Bounds on the spread of a 5a₁ hole in H₂CMg

H₂CMg is planar (yz), with C–Mg in that order along the twofold axis z. It has C–H = 1.09 Å, C–Mg = 1.95 Å and ∠HCMg = 117°. Ĥ is the Coulomb Hamiltonian of 8 electrons (12 more are frozen) in 9 orbitals: 5a₁² 2b₂² 6a₁² 2b₁² of Hartree–Fock (RHF) in cc-pVDZ, and the span of their 5 most occupied MP2 natural virtuals. Its rounded integrals define a finite-basis problem, not the continuum one. Energies are in eV, with totals counted from E(RHF) = −238.464 Eh. The Fock levels are 5a₁ −21.64 (56% on C), 2b₂ −13.92 (55% on C), 6a₁ −9.02 (52% on C), 2b₁ −5.83 (71% on C), 7a₁ 3.11 (63% on Mg), 3b₁ 6.63 (68% on Mg), 3b₂ 14.41, 8a₁ 17.11 (51% on H) and 4b₂ 18.18 (56% on H). Percentages are uncertified weights of orbitals on sets of like atoms and, below, of vectors in excitations i → a of the RHF determinant (only the largest are listed).

ψ is the lowest of 1408 ¹A₁ states (in C₂v). An electron is suddenly removed from 5a₁. Bound the probability F(t) that the ion is left less than t above ψ, from k Lanczos steps on the normalized hole state. Their diagonal and off-diagonal elements a_k and b_k are fixed by its first 2k energy moments (ψ comes from an untimed, verified diagonalization). Bounds are rounded outwards. Widths are taken from the printed bounds; other table entries, intermediate steps and diagnostics use unrounded values.

The 5a₁ spin orbital has occupation 0.9886, and its hole spreads over 1552 ²A₁ states with mean a₁ = 22.434, against Koopmans' 21.64. The variance, b₁² = 7.275², is 24% 5a₁ 2b₁ → 3b₁, 21% 5a₁ 6a₁ → 7a₁ and 9.4% 5a₁ 2b₂ → 4b₂. By Cantelli, F(14) ≤ 7.275²/(7.275² + 8.434²) ≈ 0.427 and F(38) ≥ 15.566²/(7.275² + 15.566²) ≈ 0.820.

With a₂ = 39.746 and b₂ = 13.659, the orthonormal polynomials at t = 26 are p₁ = 3.566/7.275 = 0.4902 and p₂ = (−13.746×0.4902 − 7.275)/13.659 = −1.0259. So a line at 26 can hold at most 1/(1 + 0.4902² + 1.0259²) ≈ 0.437. It does so when the Lanczos matrix is extended to 3×3 with the diagonal element 26 − 13.659×0.4902/(−1.0259) ≈ 32.5, which gives the rounded weights 0.5241 at 17.3, 0.4361 at 26 and 0.0397 at 51.4. By the Chebyshev–Markov–Stieltjes inequalities, its weight below t, without and with that line, encloses the true one: F(26) is in [0.524, 0.961]. No gap is needed.

The chain goes on with (a, b) = (51.0, 19.3), (63.0, 24.2), …, and 32 steps take 91 ms. The table bounds F(t), and its last row the most that any cell of a fine partition of the energy axis can hold:
t | k = 1 | k = 2 | k = 4 | k = 8 | k = 16 | k = 32
14 | [0, 0.427] | [0, 0.198] | [0, 0.045] | [0, 0.023] | [0, 0.003] | [0, 0.002]
18 | [0, 0.730] | [0, 0.640] | [0, 0.581] | [0, 0.530] | [0.003, 0.458] | [0.011, 0.436]
20 | [0, 0.900] | [0, 0.898] | [0.139, 0.813] | [0.289, 0.768] | [0.414, 0.743] | [0.436, 0.738]
22 | [0, 0.997] | [0.114, 0.941] | [0.444, 0.845] | [0.563, 0.792] | [0.665, 0.754] | [0.729, 0.741]
24 | [0.044, 1] | [0.347, 0.953] | [0.577, 0.877] | [0.644, 0.823] | [0.711, 0.766] | [0.735, 0.747]
26 | [0.193, 1] | [0.524, 0.961] | [0.643, 0.912] | [0.682, 0.870] | [0.726, 0.793] | [0.740, 0.758]
30 | [0.519, 1] | [0.705, 0.976] | [0.724, 0.966] | [0.750, 0.953] | [0.781, 0.942] | [0.852, 0.933]
38 | [0.820, 1] | [0.837, 0.999] | [0.887, 0.989] | [0.915, 0.979] | [0.933, 0.966] | [0.937, 0.962]
any one line | ≤ 1 | ≤ 0.92 | ≤ 0.78 | ≤ 0.73 | ≤ 0.56 | ≤ 0.43

Diagonalization (uncertified) finds the main lines 0.21 at 17.74 (29% 6a₁ 2b₁ → 3b₁), 0.24 at 18.29 (24% 6a₁ 2b₁ → 3b₁), 0.28 at 20.04 (52% 2b₁² → 8a₁) and 0.12 at 29.08 (23% 2b₂ 6a₁ → 3b₂). The widest interval left, at t = 18, is 0.26 eV from the line at 17.74. At k = 32, the moments prove that no state of the ion holds half of the 5a₁ hole, so the orbital picture fails for it.

For each hole, the same bounds on F at a window's two ends bound the weight in it:
hole | occupation | a₁ | b₁ | k | heaviest Ritz line | window | weight in it
5a₁ | 0.989 | 22.43 | 7.27 | 32 | 0.423 at 18.00 | 16 to 20 | [0.427, 0.736]
2b₂ | 0.985 | 14.90 | 6.53 | 32 | 0.820 at 12.32 | 10 to 14 | [0.820, 0.821]
6a₁ | 0.952 | 10.16 | 5.09 | 32 | 0.745 at 8.93 | 7 to 11 | [0.915, 0.916]
2b₁ | 0.955 | 6.85 | 5.30 | 32 | 0.884 at 5.27 | 3 to 7 | [0.883, 0.884]